Choosing N-representability conditions beyond P, Q and G: 5 electrons in 6 orbitals of the radical B1C[CH]O1 with its B–C2 bond stretched to 2.40 Å

The radical C₂H₄BO (SMILES B1C[CH]O1, with its heavy atoms numbered from the left), with its B–C2 bond stretched from 1.61 to 2.40 Å. Bond lengths in Å: C2–C3 1.33; C2–H7 1.08. We keep 5 electrons in 6 localized ROHF/6-31G* orbitals of the doublet, and freeze the other 24. Filled in the mean field: 1 = σ(C2–H7), 2 = π(C2–C3). Half filled: 3 = sp(B). Empty: 4 = p(B), 5 = π*(C2–C3), 6 = σ*(C2–H7).

H = Σ h_pq E_pq + ½ Σ (pq|rs)(E_pq E_rs − δ_qr E_ps), where E_pq = a_p†a_q + b_p†b_q, and a and b annihilate up and down electrons. Our bounds are for this finite model, defined by these rounded integrals, with h_pq = h_qp, (pq|rs) = (qp|rs) = (rs|pq) and all others zero. Repulsion integrals under 10 were replaced by their mean field. All energies are in millihartree.
h11 = −2409, h22 = −1832, h33 = −1327, h44 = −1143, h55 = −1501, h66 = −1461, h12 = −10, h13 = 45, h14 = −52, h16 = −135, h23 = −7, h25 = −192, h34 = 97, h35 = −28, h36 = 62, h45 = −53, h46 = −57, h56 = −15
(11|11) = 693, (11|22) = 379, (11|33) = 269, (11|44) = 254, (11|55) = 380, (11|66) = 647, (22|22) = 460, (22|33) = 232, (22|44) = 221, (22|55) = 460, (22|66) = 379, (33|33) = 518, (33|44) = 425, (33|55) = 233, (33|66) = 258, (44|44) = 480, (44|55) = 230, (44|66) = 245, (55|55) = 490, (55|66) = 381, (66|66) = 656
(12|12) = 19, (13|13) = 11, (15|15) = 22, (16|16) = 155, (25|25) = 131, (26|26) = 13, (34|34) = 41, (56|56) = 16
(11|13) = −42, (11|14) = 41, (11|25) = 106, (11|34) = −37, (11|36) = −17, (11|45) = 15, (22|13) = −16, (22|14) = 14, (22|16) = 74, (22|23) = −14, (22|24) = 13, (22|34) = −13, (22|35) = 20, (22|36) = −14, (33|12) = 12, (33|13) = 29, (33|14) = −17, (33|23) = 21, (33|24) = −13, (33|35) = −25, (33|36) = 20, (44|13) = 21, (44|14) = −22, (44|16) = −10, (44|23) = 13, (44|24) = −16, (44|35) = −20, (44|36) = 14, (44|46) = −10, (55|13) = −17, (55|14) = 15, (55|16) = 79, (55|23) = −18, (55|24) = 12, (55|25) = −14, (55|34) = −11, (55|35) = 23, (55|36) = −14, (66|13) = −38, (66|14) = 38, (66|16) = −20, (66|24) = 10, (66|25) = 104, (66|34) = −34, (66|36) = −17, (66|45) = 15
(12|15) = 20, (12|26) = 13, (12|56) = 15, (13|25) = −13, (14|25) = 11, (15|26) = 14, (15|56) = 17, (16|25) = 33, (16|36) = −17, (16|46) = 17, (23|25) = 13, (25|35) = −12, (25|36) = −10, (25|45) = 10, (26|56) = 14

How cheaply can we bound the energy E of the lowest doublet to within 1? The variational 2-RDM (two-electron reduced density matrix) lower bound, or bootstrap, is a semidefinite program. Its unknowns are the one- and two-body moments (expectation values), and it minimizes ⟨H⟩ under conditions that the true state meets. The moments that it finds, the minimizer, need not be those of any state. They can be taken real, and averaged over spin rotations. For an open shell, averaging over rotations makes the program smaller but the bound weaker. We start with the sum rules ⟨N⟩ = 5, ⟨E_pq N⟩ = 5⟨E_pq⟩ and ⟨S²⟩ = ¾, and with ⟨O†O⟩ ≥ 0 for every O that removes two electrons (the P condition), adds two (Q) or moves one (G). At each step we try further conditions, going on to larger ones, up to a limit, if none gains much. We shortlist them by their results, and from that list keep the cheapest that meets the target, or else the cheapest that gains at least three quarters as much as the best.

For orbital 1, say, α1 = a1†a1, β1 = b1†b1, α1′ = 1 − α1, n1 = E11, m1 = 2 − n1, S1 is its spin, and z1 and s1 project on zero and single occupation. A configuration lists the number of electrons in each orbital. The upper bound comes from a truncated configuration-interaction (CI) trial state, here CISD (up to two electrons moved from 221000), at −6227.18. Its main configurations, with their weights rounded down, are 221000 95.8%, 201020 3.0%, 021002 0.63%, 111011 0.14%, 202010 0.06%, 210020 0.05%. We build several such states with the help of full CI, which is affordable here, and pick one with a small error. Full CI also guides the search, by showing how much is left to gain. Numbers are computed in floating point unless they are called proved. Proved bounds are rounded outwards. Unproved energies and gains can be off by 1 in their last digit, as we round them so that they add up. Working uses the printed numbers, an expectation value given without working uses the unrounded moments, and a 0 may be a small number rounded.

Step 1. P, Q and G give −6230.60, which leaves a gap of 3.42. We show a few of the moments, rounded, in units of 10⁻⁴. We mostly pick ones that differ a lot from the trial state's, or that a test below depends on.
moment | meaning | trial state | minimizer
z1 | σ(C2–H7) empty | 65 | 86
m2n5 | holes in π(C2–C3) times electrons in π*(C2–C3) | 1283 | 1419
S1·S3 | spin correlation of σ(C2–H7) and sp(B) | 0 | −23
S1·S5 | spin correlation of σ(C2–H7) and π*(C2–C3) | 2 | 5
S2·S3 | spin correlation of π(C2–C3) and sp(B) | 0 | 41
E52² | a pair from π(C2–C3) to π*(C2–C3) | −3445 | −3579
E61² | a pair from σ(C2–H7) to σ*(C2–H7) | −1565 | −1771
Against the trial state, the minimizer changes the terms of H that move no electrons by +5.9. Among the others, it saves most on moving a pair from σ(C2–H7) to σ*(C2–H7) (−3.2), then a pair from π(C2–C3) to π*(C2–C3) (−1.8).

Erdahl's T1 condition is ⟨O†O + OO†⟩ ≥ 0 for any sum O of products of three annihilators. The three-body terms cancel. T2 is like T1, but for products of a creator followed by two annihilators. The negative eigenvalues of the whole T1 matrix, over spin orbitals, add up to −808 in those units, with most weight on products of the orbitals 235 (21%), 136 (19%), 156 (12%) and 126 (8%). Those of T2 add up to −3375, led by 2†23 (5%), 3†25 (5%), 3†16 (5%) and 2†16 (5%).

To find the numbered tests, we scan thousands of simple inequalities at the minimizer, and pick a few that it breaks, favouring short ones with a large estimated gain.

(1) The spin of π*(C2–C3) can couple to σ(C2–H7) only while that holds one electron, and S1·S5 is −¾ in a singlet and ¼ in a triplet. So S1·S5 ≤ ¼ s1.
⟨¼ s1 − S1·S5⟩ = ¼(6) − 5 = −3.5, which is impossible. The trial state gives 2.8. Mixing in 3.5/6.3 ≈ 56% of the trial state would repair it, so alone it can close at most that much of the gap.

(2) W = S1·S3 − 3 S1·S5 vanishes unless σ(C2–H7) has an unpaired electron. If only orbital 3 has one too, W ≥ −¾, and if only 5 has, W ≥ −¾. If both have, W is −½ in the quartet and ½ ± ½√13 in the doublets. So, rounding down, W ≥ −(11/8) s1.
⟨(11/8) s1 + S1·S3 − 3 S1·S5⟩ = (11/8)(6) + (−23) − 3(5) = −29.75, which is impossible. The trial state gives 21.5. So alone it can close at most 29.75/51.25 ≈ 58% of the gap.

(3) X = β3 + α5 − α2′ takes integer values, so X(X − 1) ≥ 0.
⟨½X(X − 1)⟩ = ⟨α2′ − α2′β3 − α2′α5 + β3α5⟩ = 365 − 195 − 360 + 177 = −13, which is impossible. The trial state gives 4.1. So alone it can close at most 13/17.1 ≈ 76% of the gap.

T2′ extends T2 by letting each of its two squares add its own single annihilators, on any of the same orbitals, to O. Braces limit O to some orbitals. Three sets in braces give the orbitals for each of O's three factors. We can ask that a few orbitals have a positive reduced density matrix, with only the electron numbers and spins that the other orbitals can complete. Its higher moments are new unknowns, shared with any other condition on those orbitals.
A condition's cost is its number of Lagrange multipliers: one for an equation or inequality, and r(r + 1)/2 for each spin block with r rows, which makes 2034 for P, Q and G. Its least eigenvalue is that of its matrix at the current minimizer, in the moments' units, with a row for each distinct product of operators. Its gain is the rise in the bound when we add it and solve again. A density matrix has a row for each allowed state. Higher moments are chosen to make the least eigenvalue as large as possible, even where kept conditions share them.
To search for good orbitals for a type of condition, we estimate the gains of many choices, solve with up to three of the most promising, and list the best. Other candidates may just take the orbitals of a numbered test. In all we solve with 16 conditions, and list 10.
condition | cost | least eigenvalue | gain
(3) alone | 1 | – | 0.02
(1) alone | 1 | – | 0.01
(2) alone | 1 | – | 0.02
(1) for every choice of orbitals | 30 | – | 0.05
T1 on {1,3,6} | 37 | −16 | 0.14
T2 on {2,5}†{1,6}{1,6} | 39 | −19 | 0.52
density matrix of {1,3,5} | 104 | −2.1 | 0.12
density matrices of all pairs | 225 | −20 | 0.13
T2′ on {1,2}†{1,2}{5,6} | 336 | −21 | 0.57
T1 on {1,2}{5,6}{1,2,3,5,6} | 336 | −69 | 1.26
We keep T1 on {1,2}{5,6}{1,2,3,5,6}, and the gap falls to 2.16.

Step 2.
moment | meaning | trial state | minimizer
m2 | holes in π(C2–C3) | 661 | 733
n4 | electrons in p(B) | 6 | 31
z1 | σ(C2–H7) empty | 65 | 74
m1m2 | holes in σ(C2–H7) times holes in π(C2–C3) | 20 | 78
E61² | a pair from σ(C2–H7) to σ*(C2–H7) | −1565 | −1656

The negative eigenvalues of T1 add up to −341, led by 126 (13%), 156 (13%), 235 (10%) and 136 (7%). Those of T2 add up to −1527, led by 5†16 (5%), 1†15 (5%), 5†25 (5%) and 2†16 (4%).

(4) The spin of σ(C2–H7) can't pair fully with π(C2–C3) and p(B) at once. They have spin j ≤ 1, and its product with a spin ½ is at least −(j + 1)/2. So S1·(S2 + S4) ≥ −s1.
⟨s1 + S1·S2 + S1·S4⟩ = 18 + (−14) + (−8) = −4, which is impossible. The trial state gives 8. So alone it can close at most 4/12 ≈ 33% of the gap.

(5) This tests the amplitude for moving a pair from σ(C2–H7) to π(C2–C3) with the T2 operators u = b2†a1a6, v = b1†a2a6 and w = b5†a4a6, writing (u,v) for ⟨u†v + vu†⟩.
(u,u) = ⟨α1β2′α6 + α1′β2α6′⟩ = ⟨α1′ − α1′β2′ − α1′α6 + β2′α6⟩ = 83 − 24 − 77 + 19 = 1
(v,v) = ⟨β1′α2α6 + β1α2′α6′⟩ = ⟨α2′ − β1′α2′ + β1′α6 − α2′α6⟩ = 367 − 24 + 75 − 18 = 400
(w,w) = ⟨α4β5′α6 + α4′β5α6′⟩ = ⟨β5 − α4β5 + α4α6 − β5α6⟩ = 361 − 7 + 7 − 20 = 341
(u,v) = ⟨−a2†b2†b1a1⟩ = −28
(u,w) = ⟨−a1†b5†b2a4⟩ = −24
(v,w) = ⟨−a2†b5†b1a4⟩ = 2
For O = 16u + v + w, (O,O) = 256(1) + 400 + 341 + 32(−28) + 32(−24) + 2(2) = −663, which is impossible. The trial state gives 285.

We solve with 23 conditions, and list 12.
condition | cost | least eigenvalue | gain
(4) alone | 1 | – | 0.02
(5) with any coefficients | 6 | −2.6 | 0.05
T2 on {5,6} | 39 | −0.68 | 0.00
T1 on {1}{1,6}{3,4,6} | 39 | −5.3 | 0.08
density matrix of {1,2,4} | 104 | −0.17 | 0.04
T2 on {1,2,5}†{6}{1,2,4} | 216 | −3.6 | 0.09
T1 on {1,4,5,6} | 220 | −5.3 | 0.11
T2′ on {1,2}†{1,2}{5,6} | 336 | −1.8 | 0.03
T2′ on {1,6}†{1,6}{2,5} | 336 | −5.3 | 0.12
T1 on {2,5}{1,5,6}{1,3,4,5,6} | 808 | −15 | 0.55
T2 on {1,3,6}†{1,6}{2,3,5} | 837 | −5.7 | 0.23
T1 on {1,2,3,5,6} | 875 | −23 | 0.53
The last addition has cut the gain of T2′ on {1,2}†{1,2}{5,6} from 0.57 to 0.03. We keep T1 on {2,5}{1,5,6}{1,3,4,5,6}, and the gap falls to 1.61.

Step 3.
moment | meaning | trial state | minimizer
m2 | holes in π(C2–C3) | 661 | 717
n4 | electrons in p(B) | 6 | 27
m1m2 | holes in σ(C2–H7) times holes in π(C2–C3) | 20 | 67
m1n6 | holes in σ(C2–H7) times electrons in σ*(C2–H7) | 273 | 304
E61² | a pair from σ(C2–H7) to σ*(C2–H7) | −1565 | −1662

The negative eigenvalues of T1 add up to −183, led by 156 (9%), 125 (8%), 225 (8%) and 233 (8%). Those of T2 add up to −850, led by 5†25 (6%), 1†25 (4%), 5†16 (4%) and 6†14 (4%).

(6) This tests the amplitude for moving a pair from σ(C2–H7) to π(C2–C3) with the T2 operators u = b2†a1a6, v = b5†a5a6, w = b1†a2a6 and x = b5†a4a6.
(u,u) = ⟨α1β2′α6 + α1′β2α6′⟩ = ⟨α1′ − α1′β2′ − α1′α6 + β2′α6⟩ = 84 − 21 − 77 + 16 = 2
(v,v) = ⟨α5β5′α6 + α5′β5α6′⟩ = ⟨β5 − α5β5 + α5α6 − β5α6⟩ = 353 − 335 + 8 − 17 = 9
(w,w) = ⟨β1′α2α6 + β1α2′α6′⟩ = ⟨α2′ − β1′α2′ + β1′α6 − α2′α6⟩ = 359 − 21 + 75 − 14 = 399
(x,x) = ⟨α4β5′α6 + α4′β5α6′⟩ = ⟨β5 − α4β5 + α4α6 − β5α6⟩ = 353 − 5 + 6 − 17 = 337
(u,v) = ⟨−a5†b2†b5a1⟩ = −1
(u,w) = ⟨−a2†b2†b1a1⟩ = −31
(u,x) = ⟨−a1†b5†b2a4⟩ = −16
(v,w) = ⟨−a2†b5†b1a5⟩ = −1
(v,x) = ⟨−a5†a4β5 + a5†a4α6⟩ = −16 + (−1) = −17
(w,x) = ⟨−a2†b5†b1a4⟩ = 2
For O = 15u + 4v + w + x, (O,O) = 225(2) + 16(9) + 399 + 337 + 120(−1) + 30(−31) + 30(−16) + 8(−1) + 8(−17) + 2(2) = −340, which is impossible. The trial state gives 194. So alone it can close at most 340/534 ≈ 64% of the gap.

We solve with 15 conditions, and list 7.
condition | cost | least eigenvalue | gain
(6) alone | 1 | – | 0.02
density matrices of {1,5,6} and {2,3,5} | 208 | −0.92 | 0.05
T1 on {6}{1,5,6}{1,2,3,4,5} | 259 | −4.0 | 0.06
T2 on {1,2,5}†{6}{1,2,4,5} | 378 | −2.2 | 0.04
T2 on {2,3,5} | 423 | −8.0 | 0.00
T2′ on {1,2,3,5}†{6}{1,4,5} | 744 | −2.9 | 0.03
T1 on {1,2,3,5,6} | 875 | −13 | 0.23
We keep T1 on {1,2,3,5,6}, and the gap falls to 1.38.

Step 4.
moment | meaning | trial state | minimizer
m2 | holes in π(C2–C3) | 661 | 710
n4 | electrons in p(B) | 6 | 25
n5 | electrons in π*(C2–C3) | 660 | 702
E52² | a pair from π(C2–C3) to π*(C2–C3) | −3445 | −3536
E61² | a pair from σ(C2–H7) to σ*(C2–H7) | −1565 | −1660
Against the trial state, the minimizer changes the terms of H that move no electrons by +3.55. Among the others, it saves most on moving a pair from σ(C2–H7) to σ*(C2–H7) (−1.47), then a pair from π(C2–C3) to π*(C2–C3) (−1.20), then two electrons from σ(C2–H7) and π(C2–C3) to π*(C2–C3) and σ*(C2–H7) (−0.45).

The negative eigenvalues of T1 add up to −73, led by 114 (11%), 146 (11%), 124 (9%) and 136 (7%). Those of T2 add up to −537, led by 5†25 (6%), 6†14 (6%), 6†16 (4%) and 2†25 (4%).

We solve with 26 conditions, and list 12.
condition | cost | least eigenvalue | gain
T1 on {6}{1,5,6}{1,2,3,4,5} | 259 | −2.5 | 0.03
density matrices of {1,4,6}, {2,4,6}, {3,4,6} and {4,5,6} | 416 | −0.28 | 0.02
T2 on {1,4,6} | 423 | −1.8 | 0.00
T1 on {1,5,6}{1,5,6}{2,3,4,5,6} | 685 | −4.2 | 0.07
T2 on {1,2,3,4,5,6}†{6}{1,3,5} | 837 | −3.5 | 0.01
density matrix of {1,3,4,6} | 846 | −0.17 | 0.09
T1 on {1,3,4,5,6} | 875 | −4.3 | 0.07
density matrices of {1,3,4,6} and {2,3,4,5} | 1692 | −0.22 | 0.14
T2 on {1,3,4,5,6}†{5,6}{1,2,5,6} | 2155 | −4.2 | 0.02
T2′ on {1,3,4,5,6}†{1,6}{1,3,4} | 2470 | −4.4 | 0.03
all of T1 | 2695 | −5.6 | 0.23
T2 on {1,3,4,5,6}†{4,5,6}{1,2,5,6} | 6085 | −5.7 | 0.07
We keep all of T1, and the gap falls to 1.15.

Step 5.
moment | meaning | trial state | minimizer
m2 | holes in π(C2–C3) | 661 | 702
n5 | electrons in π*(C2–C3) | 660 | 698
m2n5 | holes in π(C2–C3) times electrons in π*(C2–C3) | 1283 | 1356
E52² | a pair from π(C2–C3) to π*(C2–C3) | −3445 | −3537
E61² | a pair from σ(C2–H7) to σ*(C2–H7) | −1565 | −1657

The negative eigenvalues of T2 add up to −136, led by 5†25 (13%), 2†25 (8%), 6†16 (6%) and 5†55 (3%).

We solve with 9 conditions, and list 6.
condition | cost | least eigenvalue | gain
density matrices of all pairs | 225 | 0.02 | 0.00
density matrix of {1,2,3,5} | 846 | −0.07 | 0.06
density matrices of {1,2,3,5} and {2,3,5,6} | 1692 | −0.07 | 0.10
density matrices of {1,3,4,6} and {2,3,4,5} | 1692 | −0.06 | 0.03
T2 on {2,3,5,6} | 2380 | −0.73 | 0.00
T2′ on {1,2,3,4,5,6}†{1,2,3,5,6}{1,2,3,5,6} | 15033 | −8.7 | 0.31
We keep T2′ on {1,2,3,4,5,6}†{1,2,3,5,6}{1,2,3,5,6}, and the gap falls to 0.84.

These five additions cost 19747, and meet the target. Leaving out each addition in turn would lose 0.00, 0.00, 0.00, 0.02 and 0.31. So all of T1, the costliest that the target can spare, could now be dropped, which would save 2695 and leave a gap of 0.86. For comparison, P, Q and G would leave 1.15 with all of T1 at a cost of 2695, or 0.77 with all of T2′ at a cost of 30201.

For the member of the multiplet with Sz = S, which S₊ annihilates, instead of the average over rotations, P, Q and G alone would cost 5772 and leave an energy gap of 2.52.

For the conditions that we kept, the Lagrange multipliers write H as a constant plus terms with nonnegative expectation values (a sum-of-squares certificate, too long to print). Rounding them and the trial state, checking in exact arithmetic and rounding the result outwards proves −6228.03 ≤ E ≤ −6227.18.
Evaluating the certificate in the trial state shows where the remaining gap is, rounded so as to add up: 0.04 in P, 0.08 in Q, 0.11 in G, 0.02 in all of T1 and 0.59 in T2′ on {1,2,3,4,5,6}†{1,2,3,5,6}{1,2,3,5,6}. The other conditions have under 0.01 each. Full CI gives −6227.88, so 0.70 of the gap is the trial state's own error.